Beyond T2 with three-electron density matrices: trans-1,2-diaminoethylene (H₂NCHCHNH₂) with its N1–C1–C2–N2 dihedral at 150°, (6e, 6o)

The model geometry is Ci, with these bond lengths in Å: C1–N1, C2–N2 1.40; C1–C2 1.33; C1–H1, C2–H4 1.08; N1–H2, N2–H5 1.01; N1–H3, N2–H6 1.01. Angles: C2–C1–N1 125°, H1–C1–N1 114°, H2–N1–C1 112°, H3–N1–C1 113°. Dihedrals: C2–C1–N1–H2 −15°, H3–N1–C1–C2 −141°, H4–C2–C1–N1 4°, N2–C2–C1–N1 180°, H1–C1–N1–H2 about 169°. From there the two halves turn rigidly about C1–C2, until the dihedral N1–C1–C2–N2 is 150°. H is the Coulomb Hamiltonian of 6 electrons in the 6 natural orbitals of a singlet CASSCF/6-31G solution, with 13 inner orbitals kept full. This finite model is defined by its integrals in double precision, and its lower bounds say nothing about the continuum.

Orbitals (main atomic weights):
1: σ(C1–C2, C2–H4); C2 2s 29%, C1 2p 29%, C2 2p 19%
2: σ(C1–C2, C2–H4); C2 2p 51%, H4 1s 33%
3: π(C1–C2); C2 2p 48%, C1 2p 47%
4: π*(C1–C2); C 2p 91%
5: σ*(C2–H4); H4 1s 41%, C2 2s 34%
6: σ*(C1–C2); C2 2p 39%, C1 2s 21%, C1 2p 18%

The determinant Φ with occupations |222000⟩ lies at −187.9853 hartree. E is H's lowest singlet eigenvalue, in millihartree (mEh) from there, and −E will be called the correlation energy. How much of the gap that the two-electron conditions leave do the four three-electron conditions close, and which of them matter?

Energy bounds are rounded outwards (lower ones down, upper ones up). The gaps and percentages that follow come from the printed numbers.

⟨H⟩ is linear in the one- and two-electron density matrices (the moments), so its minimum under conditions that every state obeys is a lower bound, here certified in interval arithmetic. The minimizing moments are called the optimum. With annihilators a, occupations n = a†a and their total N, ⟨B†B⟩ ≥ 0 for any linear combination B of monomials aa (D), a†a† (Q) or a†a (G). For aaa (T1) or a†aa (T2), the three-electron terms cancel in ⟨B†B + BB†⟩ ≥ 0. The moments are spin-invariant, and obey the sum rules ⟨X(N − 6)⟩ = ⟨XS_z⟩ = 0 for X = 1 or a†a.

Full CI (175 singlet functions) gives a state Ψ with the leading weights |222000⟩ 0.942, |220200⟩ 0.034, |211101⟩ 0.0041, |121110⟩ 0.0040, |121101⟩ 0.0032, |202020⟩ 0.0032. Ψ proves E ≤ −77.7219 and is numerically exact, so a lower bound's gap to that is its own slack. With two-electron moments alone:
conditions | E ≥ | gap | gap over −E | seconds
DQG | −83.09 | 5.3681 | 6.9% | 0.2
DQG+T1 | −78.742 | 1.0201 | 1.3% | 0.3
DQG+T1+T2 | −77.8602 | 0.1383 | 0.18% | 1.9

T1 and T2 each ask only that a sum of two squares be positive. With three-electron moments as further unknowns, each square can be held positive alone: ⟨B†B⟩ ≥ 0 for B of type aaa (D3) and a†a†a† (Q3), which add up to T1, and a†aa (E3) and a†a†a (F3), which add up to T2. The sum rules, now also with X = a†a†aa, tie the 20 electron triples to the 15 pairs. The unknowns grow from 372 to 3,067, and the new conditions are matrices of these sizes.
operators | size
D3, Q3, spin 1/2 | 70
D3, Q3, spin 3/2 | 20
E3, F3, spin 1/2 | 216
E3, F3, spin 3/2 | 90

Each line below adds some of them to DQG+T1+T2. An eigenvalue is the least value of a condition's mean square over B with coefficients of norm 1, and the last column has those below −10⁻⁵ of the conditions left out, at the optimum found. That optimum is uncertified. Its three-electron moments do not enter ⟨H⟩ and need not be unique, so one violated inequality can sometimes be mended at no cost, even where the whole condition cannot.
added | E ≥ | gap over −E | share of the DQG+T1+T2 gap closed | seconds | eigenvalues
D3 and Q3 | −77.8602 | 0.18% | 0% | 30 | E3 −0.0014, F3 −0.0016
E3 | −77.7356 | 0.018% | 90% | 32 | Q3 −0.00008, F3 −0.00014
F3 | −77.7366 | 0.019% | 89% | 35 | D3 −0.00016, E3 −0.00023
E3 and F3 | −77.7240 | 0.0027% | 98% | 34 | –
all four | −77.7239 | 0.0026% | 99% | 52 | –

With D3 and Q3, the optimum violates F3, for example on orbitals 1, 2 [σ(C1–C2, C2–H4)], 4 [π*(C1–C2)], 5 [σ*(C2–H4)] and 6 [σ*(C1–C2)]. Take B₁ = a†₄↑a†₅↑a₁↓, B₂ = a†₄↑a†₆↑a₂↓, B₃ = a†₂↑a†₄↑a₆↓ and B₄ = a†₁↑a†₄↑a₅↓.
rounded mean of | Ψ | optimum
B₁†B₁ = n₁↓(1−n₄↑)(1−n₅↑) = n₁↓ − n₁↓n₄↑ − n₁↓n₅↑ + n₁↓n₄↑n₅↑ | 0.94753 | 0.94730
B₂†B₂ = n₂↓(1−n₄↑)(1−n₆↑) | 0.94639 | 0.94613
B₃†B₃ = (1−n₂↑)(1−n₄↑)n₆↓ | 0.00259 | 0.00268
B₄†B₄ = (1−n₁↑)(1−n₄↑)n₅↓ | 0.00220 | 0.00221
B₁†B₂ = −(1−n₄↑)a†₁↓a†₆↑a₅↑a₂↓ | −0.00226 | −0.00248
B₁†B₃ = −(1−n₄↑)a†₁↓a†₂↑a₆↓a₅↑ | 0.01412 | 0.01405
B₁†B₄ = (1−n₄↑)a†₁↑a†₁↓a₅↓a₅↑ | −0.03242 | −0.03286
B₂†B₃ = (1−n₄↑)a†₂↑a†₂↓a₆↓a₆↑ | −0.03652 | −0.03726
B₂†B₄ = −(1−n₄↑)a†₁↑a†₂↓a₆↑a₅↓ | 0.01413 | 0.01403
B₃†B₄ = −(1−n₄↑)a†₁↑a†₆↓a₅↓a₂↑ | −0.00190 | −0.00204
For B = B₁ + B₂ + 36B₃ + 38B₄, the last column gives ⟨B†B⟩ = 0.94730 + 0.94613 + 1296×0.00268 + 1444×0.00221 − 2×0.00248 + 72×0.01405 − 76×0.03286 − 72×0.03726 + 76×0.01403 − 2736×0.00204 = −0.13065, against 0.22160 in Ψ. T2 lets this pass, because the optimum's ⟨BB†⟩ is about 100, which makes up for it. Imposing this 4×4 block alone gains next to nothing.

The optima can be compared with Ψ. In this selection, n with no arrow counts both spins, and S is an orbital's spin.
rounded mean of | Ψ | all four | DQG+T1+T2 | DQG
n₁ | 1.984 | 1.984 | 1.984 | 1.981
n₂ | 1.979 | 1.979 | 1.979 | 1.978
n₃ | 1.919 | 1.919 | 1.919 | 1.912
n₄ | 0.081 | 0.081 | 0.081 | 0.088
n₅ | 0.020 | 0.020 | 0.020 | 0.022
n₆ | 0.017 | 0.017 | 0.017 | 0.019
a†₄↑a†₄↓a₃↓a₃↑ | −0.181 | −0.181 | −0.181 | −0.187
a†₅↑a†₅↓a₂↓a₂↑ | −0.057 | −0.057 | −0.058 | −0.066
a†₆↑a†₆↓a₂↓a₂↑ | −0.039 | −0.039 | −0.039 | −0.044
S₃·S₄ | −0.005 | −0.005 | −0.005 | −0.004
S₁·S₃ | −0.004 | −0.004 | −0.004 | −0.006

So −77.7239 ≤ E ≤ −77.7219. The three-electron conditions divide the gap by about 0.1383/0.0020 = 69, for 27 times the run time.